21 electrons in a two-dimensional parabolic dot

N = 21 electrons have H = Σ½(pᵢ² + rᵢ²) + ΣV(rᵢⱼ) on ℝ², in oscillator units, with V = 0.25/r for each of 210 pair distances r. The ratio of the oscillator length to the effective Bohr radius is thus 0.25. E is the ground-state energy.

Bounds are rounded outwards (lower ones down, upper ones up), and the constants in the tangent bound in the safe direction; a tiny safety margin can shift even round values. Gaps come from the printed numbers.

Filling shells gives 2 × 1 + 4 × 2 + 6 × 3 + 8 × 4 + 1 × 5 = 65 for V = 0, of which 64 is internal. Keeping fractions x of the internal kinetic energy and y of the trap leaves 64√(xy).

Tangent: convexity in r² gives 1/r ≥ 3/(2 × 2.75) − r²/(2 × 2.75³). Over 210 pairs that uses 21 × 0.25/2.75³ ≤ 0.25245 of the trap, so E ≥ 1 + 64√0.74755 + 78.75/2.75, at least 84.97.

Pairs: give them 0.02 of the kinetic energy and 0.28 of the trap, as 0.04p²/21 + 0.28r²/42 + 0.25/r each. Its levels are certified to be at least 0.1473 if even and 0.1475 if odd, and the Young diagram [2¹⁰,1] allows the most even pairs, (210 − 90)/2 = 60. So E ≥ 1 + 64√(0.98 × 0.72) + 60 × 0.1473 + 150 × 0.1475 ≥ 85.72. Giving them everything, as Hall and Post do, yields 68.16.

Onsager: centre a countercharge 21 on the centre of mass, ρ = 0, with surface density ∝ √(3.5² − ρ²). In the plane its potential is at least 15.75π(1 − ρ²/24.5)/3.5, and its self-energy is 132.3π/3.5. Spreading each electron on a sphere of radius 3.5/√63 costs at most √63/3.5. As field energy is positive, ΣV + 0.28851 × ½Σρᵢ² ≥ 0.25 × (178.128 − 47.624) up to rounding, so E ≥ 1 + 64√0.71149 + 32.626, at least 87.60.

From above, average the C(10, 1) determinants of least quanta at internal frequency Ω. By relative quanta q, with 1/r in units of √(πΩ/2):
q | pairs | ⟨1/r⟩ | product
0 | 1365/64 | 1 | 21.328
1 | 2373/32 | 1/2 | 37.078
2 | 1491/64 | 1/2 | 11.648
3 | 54 | 3/8 | 20.250
4 | 795/64 | 3/8 | 4.658
5 | 657/32 | 5/16 | 6.416
6 | 189/64 | 5/16 | 0.923
7 | 21/16 | 35/128 | 0.359
The sum is 102.660, so the energy is 1 + 32(Ω + 1/Ω) + 32.166√Ω, and Ω = 0.8 gives E ≤ 95.38.

Relative to the shift 95.38 − 65, the gaps are 34% for the tangent, 32% for pairs and 26% for Onsager, so 87.60 ≤ E ≤ 95.38.

For other N:
N | free | tangent point | tangent bound | radius | Onsager | Ω | upper
10 | 22 | 2.3 | 27.05 | 3.1 | 26.79 | 0.84 | 29.66
20 | 60 | 2.7 | 78.34 | 3.45 | 80.57 | 0.8 | 87.86
22 | 70 | 2.75 | 91.67 | 3.55 | 94.75 | 0.8 | 103.01
42 | 182 | 3.25 | 251.14 | 4.1 | 269.23 | 0.76 | 288.15